Josephson array at offset charge 1/3 on the four-dimensional hypercubic lattice: moment bootstrap

On the infinite four-dimensional hypercubic lattice, each site has a phase θ and an integer charge n = −i∂/∂θ. A site has 8 neighbours. With ν = n − 1/3 and θ_ij = θ_i − θ_j,
H = ½ Σ ν_i² − 0.1 Σ_⟨ij⟩ cos θ_ij.
Bound the ground-state energy per site, e.

Bounds and proved ranges are rounded outwards (lower ends down, upper ends up). Gaps come from the rounded bounds.

A first lower bound is an uncertainty relation. Let C + iS = 0.1 Σ_j exp i(θ − θ_j) around a site, so that C² + S² ≤ 0.64. For A = ν − i(0.6)S, A†A ≥ 0 reads ν² ≥ 0.6C − 0.36S². A site's energy is at least ½ν² − ½C ≥ 0.18C² − 0.2C − 0.1152, so e ≥ −0.171. Using instead ν² ≥ 1/9 and C ≤ 0.8 gives −31/90.

Trial states give the upper bounds −0.0210 from a mean-field product with ⟨n⟩ = 0.30 and |⟨exp iθ⟩| = 0.66; −0.0223 from a product of clusters of 4 sites.

The bootstrap works with the moments of a large periodic lattice's ground state, which stays a ground state when averaged over the space group, complex conjugation and the global phase. Let 1 be a neighbour of site 0, with a prime for another such neighbour, and average over the choices. Products are Weyl-ordered. Then
e = ½⟨ν²⟩ − 0.4⟨cos(θ₀ − θ₁)⟩.
Minimizing this under constraints that the ground state obeys gives a lower bound. For any operators O, the matrix ⟨O†O′⟩ is positive (positivity), and ⟨[H, O]⟩ = 0 (stationarity). As no O can lower the energy, the matrix G(O, O′) = ½⟨O†[H, O′] + O′†[H, O]⟩ is positive too (stability). For example,
⟨[H, ν₀ exp i(θ₀ − θ₁)]⟩ = −0.05 − 0.35⟨cos(θ₁ − θ₁′)⟩ − ⟨ν₀ν₁ cos(θ₀ − θ₁)⟩ + ⟨ν₀² cos(θ₀ − θ₁)⟩ + 0.05⟨cos(2θ₀ − 2θ₁)⟩ + 0.35⟨cos(2θ₀ − θ₁ − θ₁′)⟩ = 0
G(exp(iθ), exp(iθ)) = 1/2 + ⟨ν⟩
G(exp(−iθ), exp(−iθ)) = 1/2 − ⟨ν⟩
G(exp i(θ₀ − θ₁), exp i(θ₀ − θ₁)) = 1

The first rung is positivity for the operators 1, ν₀, and ν_j and exp ±iθ_0j for the 8 neighbours j of site 0. Later rungs add stationarity and stability, which grow with the moments in use, and these groups of operators (not counting any that the first rung has):
phases (9 operators): exp iθ within one step
far (144 operators): ν and exp iθ_ij on bonds with an end within one step
two-step (120 operators): exp iθ_ik for two-step paths ijk that contain site 0
doubles (184 operators): exp 2iθ_ij on bonds at site 0, and exp ±i(θ_ji + θ_jk) for paths ijk that contain site 0
kicks (100 operators): exp iθ_i times 1, ν_i, ν_j or exp iθ_ij, and adjoints, on the same bonds
currents (32 operators): ν_i exp ±iθ_ij there
integers: ⟨O†N(N − 1)O′⟩ is positive for phase factors O, as N = n₀ or n₀ + n_j is a whole number
Each dual certificate is checked in interval arithmetic. Its residual is controlled by a priori bounds from ⟨ν²⟩ ≤ 0.92, which holds because e is at most the energy of n = 0.

Each row keeps the earlier constraints. Where there was a choice, the first column shows the gap that each candidate would leave, and the best was taken. Gaps to −0.0223 are relative to the best trial state's gain over the state n = 0, which is 1/18 + 0.0223 ≈ 0.0779.
gap if added | added | moments | largest matrix | e ≥ | gap | seconds (other candidates excluded)
– | first rung | 14 | 26 | −0.1260 | 133% | 0.02
phases 133%, far 126%, two-step 96%, doubles 91%, kicks 66%, currents 66%, integers 124%, stationarity 133%, stability 133% | kicks | 48 | 50 | −0.0734 | 66% | 0.08
phases 66%, far 66%, two-step 65%, doubles 66%, currents 65%, integers 49%, stationarity 64%, stability 66% | integers | 82 | 50 | −0.0608 | 49% | 0.1
phases 49%, far 49%, two-step 49%, doubles 49%, currents 44%, stationarity 48%, stability 49% | currents | 84 | 58 | −0.0565 | 44% | 0.2
phases 44%, far 37%, two-step 32%, doubles 40%, stationarity 42%, stability 44% | two-step | 342 | 178 | −0.0476 | 32% | 2
phases 32%, far 30%, doubles 31%, stationarity 32%, stability 32% | far | 473 | 322 | −0.0460 | 30% | 10
phases 30%, doubles 28%, stationarity 29%, stability 30% | doubles | 769 | 506 | −0.0443 | 28% | 49
phases 28%, stationarity 27%, stability 28% | stationarity | 769 | 506 | −0.0430 | 27% | 55
phases 27%, stability 27% | phases | 769 | 506 | −0.0430 | 27% | 54
– | stability | 819 | 506 | −0.0430 | 27% | 53
The last rung has 31 stationarity equations. Its gap is 43% without integers, 43% without currents, 31% without two-step, 29% without far, 29% without doubles, 28% without stationarity and still 27% without any one of kicks, phases or stability.

Some optimal moments of the first and last rungs follow. They are uncertified, and quantities at an optimum use their unrounded values. Extremizing a moment on the last rung, with the energy held below the best trial state's, proves a range for it. A dash marks a first-rung moment that isn't in e, or a range that wasn't calculated.
moment | first rung | last rung | proved range
⟨ν⟩ | – | −0.05 | −0.21 to 0.15
⟨ν²⟩ | 0.15 | 0.29 | 0.21 to 0.39
⟨cos(θ₀ − θ₁)⟩ | 0.50 | 0.47 | 0.31 to 0.54
⟨ν₀ν₁⟩ | – | −0.024 | –
⟨cos(2θ₀ − 2θ₁)⟩ | – | 0.040 | –
The mean charge ⟨n⟩ = ⟨ν⟩ + 1/3 is strictly between 0 and 1, which excludes a Mott insulator of integer filling. In all, −0.0430 ≤ e ≤ −0.0223. Fitted to the last rung's moments, the operator A ≈ ν₀ + 0.047 − 0.15i Σ_j sin θ_0j + 0.031i Σ_j sin 2θ_0j has ⟨A†A⟩ = 0.022 before rounding, against 0.29 for its first term alone, so its square is a nearly tight constraint.

With kicks, integers, currents, two-step and far added, at other Josephson couplings:
factor | e ≥ | trial state's e | ⟨ν⟩
1/4 | 0.05398 | 0.05432 | −0.334 to −0.318
1/2 | 0.035 | 0.048 | −0.34 to 0.03
2 | −0.267 | −0.225 | −0.31 to 0.29
4 | −0.807 | −0.771 | −0.27 to 0.27